Testing a 2-RDM bound against second-order perturbation theory: two C–H σ bonds and one C–O σ bond of dioxirane

Dioxirane (CH₂O₂, SMILES C1OO1, with its heavy atoms numbered from the left). Bond lengths in Å: C–O3 1.36; C–H4, C–H5 1.09. We keep 6 electrons in 6 localized RHF/cc-pVDZ orbitals, and freeze the other 18. Filled in the mean field: 1 = σ(C–O3), 2 = σ(C–H4), 3 = σ(C–H5). Empty: 4 = σ*(C–O3), 5 = σ*(C–H4), 6 = σ*(C–H5).

H = Σ h_pq E_pq + ½ Σ (pq|rs)(E_pq E_rs − δ_qr E_ps), where E_pq = a_p†a_q + b_p†b_q, and a and b annihilate up and down electrons. Our bounds are for this finite model, defined by these rounded integrals, with h_pq = h_qp, (pq|rs) = (qp|rs) = (rs|pq) and all others zero. Repulsion integrals under 15 were replaced by their mean field. All energies are in millihartree.
h11 = −3263, h22 = −3053, h33 = −3053, h44 = −2395, h55 = −2136, h66 = −2136, h12 = −81, h13 = −81, h14 = −227, h15 = −41, h16 = −41, h23 = −142, h24 = −41, h25 = −368, h26 = −27, h34 = −41, h35 = −27, h36 = −368, h45 = 20, h46 = 20, h56 = 17
(11|11) = 804, (11|22) = 386, (11|33) = 386, (11|44) = 674, (11|55) = 390, (11|66) = 390, (22|22) = 720, (22|33) = 408, (22|44) = 445, (22|55) = 644, (22|66) = 413, (33|33) = 720, (33|44) = 445, (33|55) = 413, (33|66) = 644, (44|44) = 648, (44|55) = 446, (44|66) = 446, (55|55) = 631, (55|66) = 416, (66|66) = 631
(14|14) = 172, (24|24) = 29, (25|25) = 154, (26|26) = 21, (34|34) = 29, (35|35) = 21, (36|36) = 154, (45|45) = 26, (46|46) = 26, (56|56) = 22
(11|14) = −99, (11|24) = 41, (11|25) = 86, (11|26) = −18, (11|34) = 41, (11|35) = −18, (11|36) = 86, (11|45) = 17, (11|46) = 17, (11|56) = −35, (22|14) = 89, (22|15) = 20, (22|23) = 15, (22|34) = −21, (22|35) = 32, (22|36) = 98, (22|46) = −34, (33|14) = 89, (33|16) = 20, (33|23) = 15, (33|24) = −21, (33|25) = 98, (33|26) = 32, (33|45) = −34, (44|14) = −18, (44|24) = 25, (44|25) = 108, (44|34) = 25, (44|36) = 108, (44|56) = −30, (55|14) = 87, (55|15) = 15, (55|35) = 22, (55|36) = 102, (55|46) = −25, (66|14) = 87, (66|16) = 15, (66|25) = 102, (66|26) = 22, (66|45) = −25
(12|24) = 16, (13|34) = 16, (14|25) = 35, (14|36) = 35, (15|45) = 15, (16|46) = 15, (24|45) = 22, (25|36) = 42, (26|56) = 17, (34|46) = 22, (35|56) = 17

To see why a bound on the energy E of the lowest singlet is loose, we weaken the correlation. Let F = Σ ε_p n_p, where ε is the diagonal of the Fock matrix, and replace H by F + λ(H − F). Does the bound get the energy right to second order in λ, and which conditions make it do so? The variational 2-RDM (two-electron reduced density matrix) lower bound, or bootstrap, is a semidefinite program. Its unknowns are the one- and two-body moments (expectation values), and it minimizes ⟨H⟩ under conditions that the true state meets. The moments that it finds, the minimizer, need not be those of any state. They can be taken real, and averaged over spin rotations. We start with the sum rules ⟨N⟩ = 6, ⟨E_pq N⟩ = 6⟨E_pq⟩ and ⟨S²⟩ = 0, and with ⟨O†O⟩ ≥ 0 for every O that removes two electrons (the P condition), adds two (Q) or moves one (G). At each step we try further conditions, shortlist them by their results, and from that list keep the cheapest that gains at least three quarters as much as the best, as λ → 0 when we aim at weak coupling and otherwise at λ = 1.

For orbital 1, say, α1 = a1†a1, β1 = b1†b1, α1′ = 1 − α1, n1 = E11, m1 = 2 − n1, S1 is its spin, and z1, s1 and d1 project on zero, single and double occupation. A configuration lists the number of electrons in each orbital. The upper bound comes from a trial state, here the lowest singlet eigenvector, at −11823.195. Its main configurations, with their weights rounded down, are 222000 97.4%, 022200 0.75%, 202020 0.72%, 220002 0.72%, 211011 0.10%, 112110 0.06%. Numbers are computed in floating point unless they are called proved. Proved bounds are rounded outwards. Unproved energies and gains can be off by 1 in their last digit, as we round them so that they add up. Working uses the printed numbers, an expectation value given without working uses the unrounded moments, and a 0 may be a small number rounded.

The ε_p = h_pp + Σ_i [2(pp|ii) − (pi|pi)], summed over filled i, are −915, −745, −745, 503, 583 and 583. The mean-field determinant has ⟨H⟩ = −11774.
Second-order perturbation theory lowers the energy by λ² times the sum over excitations of a squared matrix element divided by the rise in F. That is 172²/2836 ≈ 10.43 for 11→44, 154²/2656 ≈ 8.93 for 22→55, 154²/2656 ≈ 8.93 for 33→66, 4·42²/2656 ≈ 2.66 for 23→56, 4·35²/2746 ≈ 1.78 for 12→45, 4·35²/2746 ≈ 1.78 for 13→46, 29²/2496 ≈ 0.34 for 22→44, 29²/2496 ≈ 0.34 for 33→44 and 0.35 for the rest, which add up to 35.54.

At λ = 1, ½ and ¼, the lowest singlet's energy less the determinant's, divided by λ², is −49.195, −41.025 and −38.044. The gaps that P, Q and G leave, divided by λ², are 2.975, 1.371 and 0.939. Their limit as λ → 0 comes from another semidefinite program, for the first- and second-order changes in the moments, and is 0.658. It isn't zero, so P, Q and G get even the second-order energy wrong.

Step 1. We aim at weak coupling, and look at λ = ¼, with the lowest eigenvector there as the trial state. We show a few of the moments, rounded, in units of 10⁻⁶. We mostly pick ones that differ a lot from the trial state's, or that a test below depends on.
moment | meaning | trial state | minimizer
d4 | σ*(C–O3) doubly occupied | 286 | 305
n4 | electrons in σ*(C–O3) | 657 | 661
n4n5 | electrons in σ*(C–O3) times electrons in σ*(C–H4) | 42 | 359
n4n6 | electrons in σ*(C–O3) times electrons in σ*(C–H5) | 42 | 359
S4·S5 | spin correlation of σ*(C–O3) and σ*(C–H4) | 0 | 40
E53² | a pair from σ(C–H5) to σ*(C–H4) | −3979 | −7983
E62² | a pair from σ(C–H4) to σ*(C–H5) | −3979 | −7983
Against the trial state, the minimizer changes the terms of H that move no electrons by +0.068. Among the others, it saves most on moving a pair from σ(C–H4) to σ*(C–H5) (−0.021), then a pair from σ(C–H5) to σ*(C–H4) (−0.021), then a pair from σ(C–H4) to σ*(C–O3) (−0.016).
With K = n4 + n5 + n6 electrons excited, ⟨K(K − 1)⟩/⟨K⟩ would be 1 for double excitations alone. It is 1.00 in the trial state and 1.86 in the minimizer, whose excitations come in larger bunches.

To leading order, a double excitation's probability is the square of its amplitude, the moment that moves two electrons from given filled to given empty spin orbitals. So the sum of those squares, divided by half the number of excited electrons, should be at most 1 to that order. It is 0.999 in the trial state and 1.036 in the minimizer, which gets more amplitude than it pays for in excited electrons.

To find the numbered tests, we scan thousands of simple inequalities at the minimizer, and pick a few that it breaks, favouring short ones with a large estimated gain.

(1) W = 3 S1·S4 − S4·S5 vanishes unless σ*(C–O3) has an unpaired electron. If only orbital 1 has one too, W ≥ −9/4, and if only 5 has, W ≥ −¼. If both have, W is ½ in the quartet and −½ ± ½√13 in the doublets. So, rounding down, W ≥ −(19/8) s4.
⟨(19/8) s4 + 3 S1·S4 − S4·S5⟩ = (19/8)(50) + 3(−55) − 40 ≈ −86, which is impossible. The trial state gives 11.1.

(2) The spin of σ(C–O3) can couple to σ*(C–O3) only while that holds one electron, and S1·S4 is −¾ in a singlet and ¼ in a triplet. So S1·S4 ≥ −¾ s4.
⟨¾ s4 + S1·S4⟩ = ¾(50) + (−55) = −17.5, which is impossible. The trial state gives 0.2.

Erdahl's T1 condition is ⟨O†O + OO†⟩ ≥ 0 for any sum O of products of three annihilators. The three-body terms cancel. T2 is like T1, but for products of a creator followed by two annihilators. T2′ extends T2 by letting each of its two squares add its own single annihilators, on any of the same orbitals, to O. Three sets in braces give the orbitals for each of O's three factors. Doublet or quartet limits O to that spin. We can ask that a few orbitals have a positive reduced density matrix, with only the electron numbers and spins that the other orbitals can complete. Its higher moments are new unknowns, shared with any other condition on those orbitals.
A condition's cost is its number of Lagrange multipliers: one for an equation or inequality, and r(r + 1)/2 for each spin block with r rows, which makes 2034 for P, Q and G.
Several candidates are chosen in advance, with each factor on all the filled or all the empty orbitals. They include two blocks of T2′ that we already expect, together, to get the second order right. To search for good orbitals for another condition, we estimate the gains of many choices at the λ that we look at, solve with up to three of the most promising, and list the best at that λ. Other candidates may just take the orbitals of a numbered test. In all we solve with 17 conditions, and list 13.
condition | cost | gap/λ² at 1 | at ½ | at ¼ | as λ → 0
density matrix of {1,4} | 15 | 2.840 | 1.173 | 0.733 | 0.448
density matrix of {1,4,5} | 105 | 2.450 | 1.004 | 0.617 | 0.369
density matrices of {2,3,5}, {2,3,6}, {2,5,6} and {3,5,6} | 420 | 2.067 | 0.659 | 0.305 | 0.086
T1 on {1,2,3}{1,2,3}{4,5,6} | 423 | 1.941 | 0.672 | 0.382 | 0.223
T2 on {4,5,6}†{1,2,3}{1,2,3} | 423 | 2.975 | 1.371 | 0.939 | 0.658
doublet T1 on {5,6}{2,3,4}{2,3,4,5,6} | 465 | 1.787 | 0.537 | 0.285 | 0.180
T2′ on {2,4,5}†{2,3}{3,5} | 480 | 2.668 | 1.015 | 0.606 | 0.389
T1 on {5,6}{2,3,4}{2,3,4,5,6} | 510 | 1.541 | 0.497 | 0.281 | 0.180
T2′ on {1,2,3}†{4,5,6}{4,5,6} | 825 | 2.393 | 0.691 | 0.271 | 0.014
T2′ on {4,5,6}†{1,2,3}{1,2,3} | 825 | 2.672 | 0.870 | 0.348 | 0.000
T2′ on {1,2,3}†{4,5,6}{4,5,6} plus T2′ on {4,5,6}†{1,2,3}{1,2,3} | 1650 | 2.356 | 0.685 | 0.270 | 0.000
T2 on {4,5,6}†{1,2,3}{4,5,6} | 1863 | 1.783 | 0.559 | 0.345 | 0.234
doublet T1 | 2485 | 0.601 | 0.164 | 0.061 | 0.015
The cheapest that gets the second order right, to these digits, is T2′ on {4,5,6}†{1,2,3}{1,2,3}. We keep the density matrices of {2,3,5}, {2,3,6}, {2,5,6} and {3,5,6}.

Step 2. We aim at weak coupling, and look at λ = ¼, with the lowest eigenvector there as the trial state. The unit is now 10⁻⁷.
moment | meaning | trial state | minimizer
d6 | σ*(C–H5) doubly occupied | 2518 | 2606
m1m2 | holes in σ(C–O3) times holes in σ(C–H4) | 423 | 3221
m1m3 | holes in σ(C–O3) times holes in σ(C–H5) | 423 | 3221
m1n4 | holes in σ(C–O3) times electrons in σ*(C–O3) | 11593 | 11985
E42² | a pair from σ(C–H4) to σ*(C–O3) | −59277 | −70301
⟨K(K − 1)⟩/⟨K⟩ is 1.67, against 1.00 in the trial state.

The ratio of squared amplitudes to excited pairs is now 1.003.

(3) An odd number of electrons in σ(C–O3) leaves a net spin. With Y = m1 − 1 and T = S1 + 2 S3 + 2 S6, Y + 2Tz is odd, so its square is at least 1, and averaging over rotations gives 3Y² + 4T² ≥ 3.
⟨Y²⟩ = ⟨1 − m1 + 2 z1⟩ = 10000000 − 6390 + 2(2713) = 9999036
⟨T²⟩ = ⟨¾ s1 + 3 s3 + 3 s6 + 4 S1·S3 + 4 S1·S6 + 8 S3·S6⟩ = ¾(965) + 3(1006) + 3(1025) + 4(12) + 4(−83) + 8(−753) ≈ 509
⟨3Y² + 4T² − 3⟩ = 3(9999036) + 4(509) − 30000000 = −856, which is impossible. The trial state gives 52.

(4) This tests the amplitude for moving a pair from σ(C–O3) to σ(C–H4) with the T1 operators u = a1b1a4, v = a2b2a4 and w = a3b3a4, writing (u,v) for ⟨u†v + vu†⟩.
(u,u) = ⟨α1β1α4 + α1′β1′α4′⟩ = ⟨½ n4 + z1 − ½ m1n4⟩ = ½(6562) + 2713 − ½(11985) = 1.5
(v,v) = ⟨α2β2α4 + α2′β2′α4′⟩ = ⟨½ n4 + z2 − ½ m2n4⟩ = ½(6562) + 2659 − ½(3405) = 4237.5
(w,w) = ⟨α3β3α4 + α3′β3′α4′⟩ = ⟨½ n4 + z3 − ½ m3n4⟩ = ½(6562) + 2659 − ½(3405) = 4237.5
(u,v) = ⟨a2†b2†b1a1⟩ = ⟨½ E21²⟩ = ½(1084) = 542
(u,w) = ⟨a3†b3†b1a1⟩ = ⟨½ E31²⟩ = ½(1084) = 542
(v,w) = ⟨a3†b3†b2a2⟩ = ⟨½ E32²⟩ = ½(1452) = 726
For O = 13u − v − w, (O,O) = 169(1.5) + 4237.5 + 4237.5 − 26(542) − 26(542) + 2(726) = −18003.5, which is impossible. The trial state gives 17395.

We solve with 11 conditions, and list 9.
condition | cost | gap/λ² at 1 | at ½ | at ¼ | as λ → 0
(4) with any coefficients | 6 | 2.040 | 0.631 | 0.277 | 0.060
density matrix of {1,3,6} | 105 | 1.851 | 0.575 | 0.271 | 0.081
T1 on {1,2,3}{4,5,6}{4,5,6} | 423 | 1.667 | 0.534 | 0.255 | 0.084
T2′ on {3,4,5}†{1,4}{3,4} | 480 | 1.880 | 0.529 | 0.204 | 0.016
T2′ on {4,5,6}†{1,2,3}{1,2,3} | 825 | 1.843 | 0.450 | 0.137 | 0.000
T2′ on {1,2,3}†{4,5,6}{4,5,6} | 825 | 1.837 | 0.445 | 0.140 | 0.000
T2′ on {1,2,3}†{4,5,6}{4,5,6} plus T2′ on {4,5,6}†{1,2,3}{1,2,3} | 1650 | 1.702 | 0.384 | 0.123 | 0.000
all of T1 | 2695 | 0.588 | 0.158 | 0.060 | 0.006
T2 on {1,3,4}†{4,5,6}{1,2,3,4} | 2976 | 1.371 | 0.385 | 0.142 | 0.008
The cheapest that gets the second order right, to these digits, is T2′ on {4,5,6}†{1,2,3}{1,2,3}. We keep T2′ on {3,4,5}†{1,4}{3,4}.

Step 3. We aim at full strength, and look at λ = 1. The unit is now 10⁻⁴.
moment | meaning | trial state | minimizer
m1m2 | holes in σ(C–O3) times holes in σ(C–H4) | 10 | 102
m2n4 | holes in σ(C–H4) times electrons in σ*(C–O3) | 17 | 113
n4n5 | electrons in σ*(C–O3) times electrons in σ*(C–H4) | 10 | 102
E41² | a pair from σ(C–O3) to σ*(C–O3) | −1744 | −1793
E63² | a pair from σ(C–H5) to σ*(C–H5) | −1711 | −1760
Against the trial state, the minimizer changes the terms of H that move no electrons by +4.00. Among the others, it saves most on moving a pair from σ(C–O3) to σ*(C–O3) (−0.86), then a pair from σ(C–H5) to σ*(C–H5) (−0.74), then a pair from σ(C–H4) to σ*(C–H4) (−0.72).
⟨K(K − 1)⟩/⟨K⟩ is 1.72, against 1.04 in the trial state.

We solve with 6 conditions, and list 5.
condition | cost | gap/λ² at 1 | at ½ | at ¼ | as λ → 0
T1 on {1,2,3}{1,2,3}{4,5,6} | 423 | 1.580 | 0.460 | 0.182 | 0.016
T2 on {1,2,3}†{1,2,3}{4,5,6} | 1863 | 1.452 | 0.393 | 0.157 | 0.016
T2 on {4,5,6}†{1,2,3}{4,5,6} | 1863 | 1.432 | 0.392 | 0.146 | 0.016
all of T1 | 2695 | 0.588 | 0.158 | 0.059 | 0.004
T2 on {1,2,3,4,5,6}†{1,4,5}{1,2,4,5} | 4761 | 1.002 | 0.253 | 0.086 | 0.005
We keep all of T1.

Step 4. We aim at full strength, and look at λ = 1.
moment | meaning | trial state | minimizer
m2m3 | holes in σ(C–H4) times holes in σ(C–H5) | 15 | 30
m2n4 | holes in σ(C–H4) times electrons in σ*(C–O3) | 17 | 30
m3n4 | holes in σ(C–H5) times electrons in σ*(C–O3) | 17 | 30
E52² | a pair from σ(C–H4) to σ*(C–H4) | −1711 | −1733
E63² | a pair from σ(C–H5) to σ*(C–H5) | −1711 | −1733
Against the trial state, the minimizer changes the terms of H that move no electrons by +1.30. Among the others, it saves most on moving a pair from σ(C–H4) to σ*(C–H4) (−0.33), then a pair from σ(C–H5) to σ*(C–H5) (−0.33), then a pair from σ(C–O3) to σ*(C–O3) (−0.27).

We solve with 5 conditions, and list 4.
condition | cost | gap/λ² at 1 | at ½ | at ¼ | as λ → 0
T2′ on {1,2,3}†{4,5,6}{4,5,6} | 825 | 0.572 | 0.153 | 0.056 | 0.000
T2′ on {4,5,6}†{1,2,3}{1,2,3} | 825 | 0.578 | 0.157 | 0.057 | 0.000
density matrix of {1,2,3,4} | 860 | 0.422 | 0.098 | 0.033 | 0.001
T2 on {4,5,6}†{1,2,3}{4,5,6} | 1863 | 0.588 | 0.158 | 0.059 | 0.004
The cheapest that gets the second order right, to these digits, is T2′ on {1,2,3}†{4,5,6}{4,5,6}. We keep the density matrix of {1,2,3,4}.

At λ = 1 the gap is now 0.422, and the error in the second-order energy has gone from 0.658 to 0.001. Leaving out each addition in turn would lose 0.006, 0.000, 0.539 and 0.166 at λ = 1. For comparison, P, Q and G would leave 0.591 with all of T1 at a cost of 2695, or 0.025 with all of T2′ at a cost of 30201.

For the conditions that we kept, the Lagrange multipliers write H as a constant plus terms with nonnegative expectation values (a sum-of-squares certificate, too long to print). Rounding them and the trial state, checking in exact arithmetic and rounding the result outwards proves −11823.617 ≤ E ≤ −11823.194.
Evaluating the certificate in the trial state shows where the remaining gap is, rounded so as to add up: 0.007 in P, 0.014 in Q, 0.216 in G, 0.007 in the density matrices of {2,3,5}, {2,3,6}, {2,5,6} and {3,5,6}, 0.148 in all of T1 and 0.030 in the density matrix of {1,2,3,4}. The other condition has under 0.001.